Proving the ground-state spin of a six-site cluster with 13 bonds as the repulsion varies

The six sites have one orbital each, and the 13 bonds are 1–2–3–4–5–6, 1–3, 1–4, 1–5, 1–6, 2–4, 2–5, 2–6 and 3–5. The Hamiltonian is H = −Σ tᵢⱼhᵢⱼ + U Σ nᵢ↑nᵢ↓, where hᵢⱼ = Σσ (c†ᵢσ cⱼσ + h.c.) hops along a bond. The hopping tᵢⱼ is 0.5 on 1–6, 2–6 and 5–6, and 1 on the other bonds.

E(S) is the finite model's lowest energy with six electrons and total spin S. Which spin is lowest at each point of 1.5 ≤ U ≤ 4?

Lower bounds are rounded down, intervals where the spin is proved are rounded inwards, and those that contain a crossing outwards. Percentages come from the printed intervals.

The one-electron levels are −4.111, −0.145, 1 (three times) and 1.256, so six free electrons leave an open shell, with two in the three orbitals at 1. Values on a grid prove nothing in between, but each E is a minimum of functions linear in U, and so is concave. It therefore lies above the chord through any two lower bounds, between their points, and below the straight line ⟨H(U)⟩ of any one trial state, whose slope is that state's number of doubly occupied sites. The lower bounds below come from verified Cholesky factorizations (the numbers of multiplets are 175 for S = 0 and 189 for S = 1; 0.1 s in all), and the lines from the lowest state at each point, rounded upwards.

U | E(0) ≥ | line above E(0) | E(1) ≥ | line above E(1) | other spins ≥
1.5 | −4.6306 | −6.17 + 1.0264U | −4.7070 | −6.2314 + 1.0164U | −4.1777
2 | −4.1630 | −5.8542 + 0.8457U | −4.2310 | −6.009 + 0.8891U | −3.8171
2.5 | −3.8000 | −5.3927 + 0.6372U | −3.8156 | −5.7537 + 0.7753U | −3.4789
2.65 | −3.7068 | −5.3106 + 0.6053U | −3.7017 | −5.6743 + 0.7445U | −3.3822
3 | −3.5065 | −5.1326 + 0.5421U | −3.4530 | −5.4871 + 0.6781U | −3.1653
4 | −3.0325 | −4.6965 + 0.4161U | −2.9317 | −4.5354 + 0.401U | −2.6180

The lines above E(0) from U = 3 and 4 meet at U ≈ 3.4611, at a height of −3.2563. The nearest rival chord, under E(1), is at −3.2126 there and clears both ends too, so S = 0 on that whole interval. Between U = 2.5 and 2.65, the chord under E(0) minus the line −5.7537 + 0.7753U above E(1) goes from 0.01545 to −0.007645, which gives S = 1 from 2.5 up to 2.600. Between U = 2.65 and 2.5, the chord under E(1) minus the line −5.3106 + 0.6053U above E(0) goes from 0.004855 to −0.01825, which gives S = 0 from 2.65 down to 2.619. The points were chosen one at a time, each near the middle of a long stretch that was still open. Using every interval's chords and the lines from its two ends, they decide this much:

point added | proved | share of the range left open
1.5 and 4 | S = 1 on (1.5, 1.7); S = 0 on (3.66, 4) | 78%
3 | S = 1 on (1.5, 1.78); S = 0 on (2.82, 4) | 42%
2.5 | S = 1 on (1.5, 1.91) and (2.23, 2.58); S = 0 on (2.69, 4) | 17%
2 | S = 1 on (1.5, 2.58); S = 0 on (2.69, 4) | 4.4%
2.65 | S = 1 on (1.5, 2.605); S = 0 on (2.619, 4) | 0.56%

The triplet and the singlet cross somewhere in 2.605 ≤ U ≤ 2.619. At U = 2.65 their lines' slopes are 0.7445 and 0.6053, so raising U favours the singlet.